A particle in a polyiamond of eight triangles

·· ·· ▲A ··
▼B ▲C ▼D ▲E
▲F ▼G ▲H ··

These equilateral triangles of side 1 are joined along their common edges. Bound the lowest eigenvalue λ₁ of the continuum −∇² with hard walls. How fast do the bounds converge?

Bounds are rounded outwards (lower ones down, upper ones up), and the tabulated levels μ are rounded down. Gaps and errors come from the printed numbers.

The area is 2√3, so Faber–Krahn gives λ₁ ≥ 5.244. Along the three lattice directions, chord lengths ℓ are at most (3, 2, 2) in C, D and G; (3, 2, 1) in A and F; (2, 2, 1) in B, E and H. Each chord costs at least π²/ℓ², |∇ψ|² is 2/3 of the three squared derivatives' sum, and no triangle has a smaller Σ1/ℓ² than the first, so λ₁ ≥ (2π²/3)(1/9 + 1/4 + 1/4) ≥ 4.020.

Crouzeix–Raviart functions are linear on each triangle and match only at edge midpoints. Their lowest level μ obeys μu = 16u − 4s, where s sums u over the other edges of an edge's two triangles. By Collatz–Wielandt, the largest s/u for any positive u on the 7 inner edges bounds μ from below:

edge | u | s | s/u ≤
AD | 17 | 31 + 17 = 48 | 2.824
BC | 22 | 31 + 31 = 62 | 2.819
CD | 31 | 17 + 22 + 31 + 17 = 87 | 2.807
CG | 31 | 22 + 31 + 17 + 17 = 87 | 2.807
DE | 17 | 17 + 31 = 48 | 2.824
FG | 17 | 31 + 17 = 48 | 2.824
GH | 17 | 31 + 17 = 48 | 2.824

So μ ≥ 16 − 4×48/17 = 80/17, from AD, DE, FG and GH. Liu's bound 1/λ₁ ≤ 1/μ + (0.1893h)² allows for what such functions miss on triangles of side h. With h = 1 it gives λ₁ ≥ 4.026. From above, take a continuous piecewise linear ψ with these values on the lattice with h = 1/2, where dots lie on the wall:

             ·
           ·   ·
 ·   ·   ·  11   ·
   ·  14  20  11   ·
     ·  20   ·   ·   ·
   ·  11  11   ·
 ·   ·   ·   ·   ·

With Σψ² = 1480 and Σψψ′ = 2082 over neighbouring pairs, λ₁ ≤ 32(4440 − 2082)/(4440 + 2082) ≤ 11.57. On finer meshes, the same two methods give:

h | edges | μ | lower | upper | gap/upper | time
1/2 | 38 | 7.06562 | 6.645 | 11.569 | 43% | 5 ms
1/4 | 172 | 8.0009 | 7.860 | 9.423 | 17% | 10 ms
1/8 | 728 | 8.35505 | 8.3161 | 8.8595 | 6.1% | 20 ms
1/16 | 2992 | 8.4903 | 8.4802 | 8.6806 | 2.3% | 90 ms (also bounding λ₂ to λ₅)

Given λ₂ ≥ 14 from the last mesh, Lehmann–Goerisch with 1001 quartic functions narrows this to 8.5781 ≤ λ₁ ≤ 8.5793.

Against λ₁ ≈ 8.5787, halving h divides the lower bound's error by 2.69, 2.74 and 2.67 in turn, and the upper bound's by 3.54, 3.01 and 2.76. The widest corner is 300°, where ψ grows as r^(3/5), so the factor should tend to 2^(6/5) = 2.30 rather than 4.